Ising complete graph of seven spins with a staggered mode

With Pauli matrices X, Y, Z, and no cut-off on the quanta, whose energy is the unit,
H = h + a†a + gV(a + a†), g = 0.2,
h = X₁ + X₂ + X₃ + X₄ + X₅ + X₆ + X₇ − 0.5(Z₁Z₂ + Z₁Z₃ + Z₁Z₄ + Z₁Z₅ + Z₁Z₆ + Z₁Z₇ + Z₂Z₃ + Z₂Z₄ + Z₂Z₅ + Z₂Z₆ + Z₂Z₇ + Z₃Z₄ + Z₃Z₅ + Z₃Z₆ + Z₃Z₇ + Z₄Z₅ + Z₄Z₆ + Z₄Z₇ + Z₅Z₆ + Z₅Z₇ + Z₆Z₇),
V = Z₁ − Z₂ − Z₃ − Z₄ − Z₅ − Z₆ − Z₇.
Enclose the lowest energy E.

Bounds are rounded outwards (lower ones down, upper ones up). Gaps come from the printed numbers.

h has the lowest level −11.6815. With |A|² = A†A, dropping |a + gV|² leaves h − 0.04V² ≥ −12.612, where
V² = 7 − 2(Z₁Z₂ + Z₁Z₃ + Z₁Z₄ + Z₁Z₅ + Z₁Z₆ + Z₁Z₇ − Z₂Z₃ − Z₂Z₄ − Z₂Z₅ − Z₂Z₆ − Z₂Z₇ − Z₃Z₄ − Z₃Z₅ − Z₃Z₆ − Z₃Z₇ − Z₄Z₅ − Z₄Z₆ − Z₄Z₇ − Z₅Z₆ − Z₅Z₇ − Z₆Z₇).
The bound ignores the commutators
C = [h, V] = −2i(Y₁ − Y₂ − Y₃ − Y₄ − Y₅ − Y₆ − Y₇),
D = [V, C] = −4(X₁ + X₂ + X₃ + X₄ + X₅ + X₆ + X₇),
C†C = 28 − 8(Y₁Y₂ + Y₁Y₃ + Y₁Y₄ + Y₁Y₅ + Y₁Y₆ + Y₁Y₇ − Y₂Y₃ − Y₂Y₄ − Y₂Y₅ − Y₂Y₆ − Y₂Y₇ − Y₃Y₄ − Y₃Y₅ − Y₃Y₆ − Y₃Y₇ − Y₄Y₅ − Y₄Y₆ − Y₄Y₇ − Y₅Y₆ − Y₅Y₇ − Y₆Y₇).

Eigenstates have ⟨[H, Va]⟩ = ⟨(C − V)a − gV²⟩ = 0. Adding cg times this and its adjoint turns the square into |a + g(1 − c)V − gcC|², and leaves h − g²[(1 + c²)V² − c(1 − c)D + c²C†C]. Its lowest level, a lower bound on E for any c, is at least −12.604 at c = 0.03, −12.600 at 0.05, −12.600 at 0.1, −12.612 at 0.15 and −12.636 at 0.2 (near the best of eleven values tried, 40 ms in all). For c = 0.1 the operator is
h − 0.0404V² + 0.0036D − 0.0004C†C = −0.294 + 0.9856(X₁ + X₂ + X₃ + X₄ + X₅ + X₆ + X₇) + 0.0032(Y₁Y₂ + Y₁Y₃ + Y₁Y₄ + Y₁Y₅ + Y₁Y₆ + Y₁Y₇ − Y₂Y₃ − Y₂Y₄ − Y₂Y₅ − Y₂Y₆ − Y₂Y₇ − Y₃Y₄ − Y₃Y₅ − Y₃Y₆ − Y₃Y₇ − Y₄Y₅ − Y₄Y₆ − Y₄Y₇ − Y₅Y₆ − Y₅Y₇ − Y₆Y₇) − 0.4192(Z₁Z₂ + Z₁Z₃ + Z₁Z₄ + Z₁Z₅ + Z₁Z₆ + Z₁Z₇) − 0.5808(Z₂Z₃ + Z₂Z₄ + Z₂Z₅ + Z₂Z₆ + Z₂Z₇ + Z₃Z₄ + Z₃Z₅ + Z₃Z₆ + Z₃Z₇ + Z₄Z₅ + Z₄Z₆ + Z₄Z₇ + Z₅Z₆ + Z₅Z₇ + Z₆Z₇).

The adiabatic bound works with the coordinate q = (a + a†)/2 instead. The zero-point energy of an oscillator of frequency κ gives a†a ≥ (1 − κ²)q² − (1 − κ)/2, and what is left can be minimized at each q. The lowest level of h + 0.4qV is concave in q, so it lies above its chords, and its slope is at most 2.8 in size. At q = 0, ±0.2, …, ±1.6 it is at least −11.682, −12.052, −12.431, −12.811, −13.193, −13.577, −13.962, −14.348, −14.736. With κ = 0.25 the worst piece is −11.652 − 1.925q + 0.9375q² − 0.375, at q ≈ 1.027, so E ≥ −13.016. A finer and wider grid gives −13.015 at κ = 0.25, and a coherent state at q = 0.95 gives E ≤ −12.578.

Ritz gives −12.247 with 1 quantum, −12.465 with 2, −12.5742 with 4 and −12.5831139 with 8. From below, E ≥ x if every 128×128 pivot Fₙ = h + n − x − (n + 1)g²VFₙ₊₁⁻¹V is positive, where a completed square shows Fₙ ≥ n/2 for large n. With that and Ritz at 21 quanta, E is in [−12.5831193, −12.5831192] (0.3 s). Relative to the shift from h's level (≈ 0.902) the gaps are 3.2% (square), 1.9% (commutator) and 48% (adiabatic).

uncertified means | h | V² | D | C†C
lowest level at c = 0 | −11.67 | 23.62 | 9.03 | 26.65
at c = 0.1 | −11.66 | 23.68 | 8.88 | 26.81
Ritz state, with ⟨a†a⟩ ≈ 0.92 | −11.66 | 23.71 | 8.72 | 27.46

As g varies, with the lower bounds on the left:
g | square | commutator (c) | adiabatic (κ) | E | coherent state
0.05 | −11.739 | −11.738 (0.1) | −11.926 (0.75) | [−11.737, −11.736] | −11.729
0.1 | −11.912 | −11.908 (0.1) | −12.219 (0.55) | [−11.903, −11.902] | −11.896
0.15 | −12.202 | −12.194 (0.1) | −12.575 (0.35) | [−12.184, −12.183] | −12.177
0.2 | −12.612 | −12.600 (0.1) | −13.015 (0.25) | [−12.584, −12.583] | −12.578
0.3 | −13.817 | −13.792 (0.05) | −14.227 (0.1) | [−13.763, −13.762] | −13.753
0.4 | −15.607 | −15.564 (0.05) | −15.973 (0.05) | [−15.506, −15.505] | −15.486